Casimir bounds for Mn₁₀ as an octagonal bipyramid

All 10 sites are Mn³⁺ (s = 2). H = Σ J Sᵢ·Sⱼ over 24 bonds (model values, cm⁻¹):
J = 6 on 1–9, 1–10, 2–9, 2–10, 3–9, 3–10, 4–9, 4–10, 5–9, 5–10, 6–9, 6–10, 7–9, 7–10, 8–9, 8–10
J = 4 on 1–2, 1–8, 2–3, 3–4, 4–5, 5–6, 6–7, 7–8
Bound E₀, the lowest of its 9,765,625 energies, by splitting H into solvable pieces.

Bounds are rounded outwards (lower ones down, upper ones up). Gaps, the slack and its shares come from the printed numbers.

If H is a sum of pieces, E₀ is at least the sum of their lowest eigenvalues. S(A) sums the spins on the sites A, so S(A)² = Σ s(s+1) + 2Σ Sᵢ·Sⱼ. Two such spins of sizes a and b, coupled to c (written a ⊗ b → c), have S(A)·S(B) = [c(c+1) − a(a+1) − b(b+1)]/2. Images are under the 32 symmetries generated by (2 8)(3 7)(4 6), (9 10) and (1 2 3 4 5 6 7 8).

Minimizing each bond, E₀ ≥ −8×4×2×(2 + 1) − 16×6×2×(2 + 1) = −768. That would need S₉·S(1…8) = −8×6 = −48, below its minimum −34.

A star is a site with some of its neighbours. A linear program shares the couplings among stars:
  4 S₉·S(1…8) ≥ −4×2×(16 + 1) = −136; likewise S₁₀·S(1…8)
  2 S₁·S(2,8,9,10) ≥ −2×2×(8 + 1) = −36 [8 images]
Pairs in several pieces get their full J: 2×2 = 4 on 1–2; 4 + 2 = 6 on 1–9 (and pairs equivalent by symmetry). So E₀ ≥ −2×136 − 8×36 = −560. No weights do better: ⟨Sᵢ·Sⱼ⟩ = −4.75 on 1–2, 1–8, 2–3, 3–4, 4–5, 5–6, 6–7, 7–8; −4.25 on 1–9, 1–10, 2–9, 2–10, 3–9, 3–10, 4–9, 4–10, 5–9, 5–10, 6–9, 6–10, 7–9, 7–10, 8–9, 8–10 obeys all such inequalities at this energy. But it makes S(1,2,9)² = 18 + 2×(−4.75 − 2×4.25) = −8.5, below its minimum 0.

Adding triangles:
  2 S₉·S(1…8) ≥ −2×2×(16 + 1) = −68; likewise S₁₀·S(1…8)
  S(1,2,9)² ≥ 0 [16 images]
Pairs in several pieces get their full J: 2×2 = 4 on 1–2; 3×2 = 6 on 1–9 (and pairs equivalent by symmetry). Subtract the squares' s(s+1) terms, 48×6 = 288. So E₀ ≥ −2×68 − 288 = −424. Bicliques such as S(9,10)·S(1…8) gain nothing.

S(A)², S(B)² and S(A)·S(B) commute, so mixed pieces are solvable too, bonded or not:
  6 S₉·S(1…8) + (7/13) S(1…8)² is least at 2 ⊗ 11 → 9: 6×(−24) + (7/13)×132 = −948/13 [2 images]
  −(14/13) S(1,2,3)·S(5,6,7) + (6/13) S(1,2,3)² + (6/13) S(5,6,7)² is least at 6 ⊗ 6 → 12: −(14/13)×36 + (6/13)×42 + (6/13)×42 = 0 [4 images]
  −2 S(1,5)·S(3,7) + (7/13) S(1,5)² + (7/13) S(3,7)² is least at 4 ⊗ 4 → 8: −2×16 + (7/13)×20 + (7/13)×20 = −136/13 [2 images]
Pairs in several pieces get their full J: 2×14/13 + 2×12/13 = 4 on 1–2; 2×14/13 + 12/13 − 14/13 − 2 = 0 on 1–3; 2×14/13 − 2×14/13 = 0 on 1–4; 3×14/13 − 3×14/13 = 0 on 1–5 (and pairs equivalent by symmetry). Subtract the squares' s(s+1) terms, 24×6 = 144. So E₀ ≥ −2×948/13 − 2×136/13 − 144 = −4040/13.

Any state's mean energy bounds E₀ from above. A collinear state with 9, 10 down frustrates 1–2, 1–8, 2–3, 3–4, 4–5, 5–6, 6–7, 7–8 and gives −16×24 + 8×16 = −256. In a coupled state Sᵢ acts as gᵢS(A) (projection theorem), with g = 1 at first. Joining A to B adds the energy K times the product S(A)·S(B), where K = Σ J gᵢgⱼ over the bonds between them:
  Align S(1,3,5,7) to 8: g = 1/4.
  Align S(2,4,6,8) to 8: g = 1/4.
  Align S(9,10) to 4: g = 1/2.
  S(1,3,5,7) with S(2,4,6,8), 8 ⊗ 8 → 12: product (156 − 72 − 72)/2 = 6, K = 8×4×(1/4)×(1/4) = 2, energy 12; g scales by 1/2 and 1/2.
  S(1…8) with S(9,10), 12 ⊗ 4 → 8: product (72 − 156 − 20)/2 = −52, K = 16×6×(1/8)×(1/2) = 6, energy −312.
So E₀ ≤ 12 − 312 = −300, with S = 8.

method | certified E₀ | relative gap to −302.56
24 bonds | ≥ −768.00 | 154%
+ 582 stars | ≥ −560.00 | 85%
+ 16 triangles | ≥ −424.00 | 40%
+ 271 bicliques | ≥ −424.00 | 40%
8 pieces as above | ≥ −310.77 | 2.7%
SDP, ⟨O†O⟩ ≥ 0 for O linear in the spins (6 moments, <0.1 s) | ≥ −408.01 | 35%
SDP, O quadratic (76 moments, 0.1 s) | ≥ −305.03 | 0.82%
collinear | ≤ −256.00 | 15%
coupled | ≤ −300.00 | 0.85%
matrix-product state (80 multiplets kept, S = 7, 3 s) | ≤ −302.56 | 0

Uncertified ⟨Sᵢ·Sⱼ⟩, averaged over images, in the matrix-product state (coupled state in brackets): −0.46 (0.38) on 1–2, −3.00 (−3.25) on 1–9. The last split's slack, −302.56 + 310.77 = 8.21, divides among its pieces by how far their means in that state (from unrounded correlations) exceed their minima:
piece | mean | minimum | share with images
−(14/13) S(1,2,3)·S(5,6,7) + (6/13) S(1,2,3)² + (6/13) S(5,6,7)² | 1.82 | 0 | 89%
−2 S(1,5)·S(3,7) + (7/13) S(1,5)² + (7/13) S(3,7)² | −10.00 | −136/13 | 11%
6 S₉·S(1…8) + (7/13) S(1…8)² | −948/13 | −948/13 | 0%